A nuclear rotor with a frozen quasiparticle at spin 21/2: bounds from sums of squares

A rigid core with rotational constants a_k = 3, 2, 5 carries a fixed angular momentum j = (0, 0, 11/2). Its energy is Σ a_k (S_k − j_k)², less the constant 151.25. On the 22 states of S = 21/2, with [S_x, S_y] = iS_z,
H = 3 S_x² + 2 S_y² + 5 S_z² − 55 S_z.
Bound the lowest eigenvalue E.

Bounds are rounded outwards (lower ones down, upper ones up). Gaps and percentages come from the printed numbers, unless stated otherwise.

A coherent state along the unit vector n has ⟨S_x²⟩ = 105 n_x² + 5.25, so ⟨H⟩ = 315 n_x² + 210 n_y² + 525 n_z² − 577.5 n_z + 52.5. At n = (0, 0.4, √0.84), E ≤ −2.18. At the unrounded minimum the curvatures of ⟨H⟩/S are 9.583 and 20.00, so harmonic fluctuations would lower its −2.188 by (√20.00 − √9.583)²/4, to −2.662 (uncertified). With m the projection on the unrounded best n, the states m = 19/2 and 17/2 lie 14.8 and 33.1 above m = 21/2, and |⟨21/2|H|17/2⟩| ≈ 3.77. Mixing m ≥ 17/2 gives E ≤ −2.655, m ≥ 13/2 gives E ≤ −2.951, m ≥ 5/2 gives E ≤ −3.647 and m ≥ −11/2 gives E ≤ −3.854.

Berezin–Lieb. H is an integral over coherent-state projectors, which resolve the identity, of a function found by S_x → 11.5 n_x and S_x² → 11.5·12 n_x² − 5.75. So E is at least that function's minimum on the sphere. The function is 414 n_x² + 276 n_y² + 690 n_z² − 632.5 n_z − 57.5. Adding −276 (n² − 1) and completing squares, E ≥ −57.5 + 276 − 316.25²/414 ≥ −23.08.

Real squares. Adding −2 times the Casimir S_x² + S_y² + S_z² = 120.75 gives H − 241.5 = S_x² + 3 S_z² − 55 S_z. Completing each square, E ≥ 241.5 − 27.5²/3 ≥ −10.59. Equality would need the sharp values S_x = 0 and S_z ≈ 9.17, against ΔS_x ΔS_y ≥ |⟨S_z⟩|/2 ≈ 4.585.

Complex squares are positive too, and bring in the commutators:
A = 1.01 S_x + 0.1 iS_y, A†A = 1.0201 S_x² + 0.01 S_y² − 0.101 S_z,
B = 3.01 S_z − 27.45, B†B = 9.0601 S_z² − 165.249 S_z + 753.5025.
With −1.99 times the Casimir,
H − 240.2925 = 1.01 S_x² + 0.01 S_y² + 3.01 S_z² − 55 S_z = A†A/1.01 + B†B/3.01 + r S_y² − 27.45²/3.01,
where r = 0.01 − 0.1²/1.01 ≈ 9.9×10⁻⁵ > 0. So E ≥ 240.2925 − 27.45²/3.01 ≥ −10.05.

Diagonalization gives E ≤ −3.85492, which is about 1.67 below the best coherent state's −2.188. Gaps are shares of that 1.67. The ground state's unrounded moments give ⟨A†A/1.01⟩ ≈ 1.0, ⟨B†B/3.01⟩ ≈ 5.2 and ⟨r S_y²⟩ ≈ 0.0018. The harmonic estimate is too high by 71%. The best sums of squares of polynomials of degree d in the spin give these bounds, beside the (uncertified) moments of their dual solutions. Each row has its own certificate, which isn't printed, so d = 1 can beat the rounded squares above.
d | operators | E ≥ | gap | ⟨S_x²⟩ | ⟨S_y²⟩ | ⟨S_z²⟩ | ⟨S_z⟩ | time
1 | 4 | −10.01626 | 369% | 0.55 | 37.38 | 82.82 | 9.10 | 20 ms
2 | 9 | −3.87327 | 1.1% | 1.80 | 18.71 | 100.24 | 9.96 | 50 ms
3 | 16 | −3.85504 | 0.0072% | 1.82 | 18.53 | 100.40 | 9.97 | 0.2 s
exact | – | −3.85493 | – | 1.82 | 18.52 | 100.41 | 9.97 | –

For other spins, with the linear terms multiplied by S/10.5, the energy, that scale and each method's gap are below. The row S = 21/2 uses the figures above, and the others unrounded ones.
S | E ≤ | scale | Berezin–Lieb | real squares | d = 1 | d = 2
5/2 | 4.55 | 0.221 | 2960% | 602% | 470% | ≤0.01%
5 | 5.64 | 0.850 | 1224% | 329% | 279% | 0.032%
21/2 | −3.85 | 1.67 | 1151% | 403% | 369% | 1.1%
21 | −68.34 | 1.42 | 2647% | 1126% | 1079% | 23%
42 | −386.81 | 0.891 | 8324% | 3874% | 3793% | 85%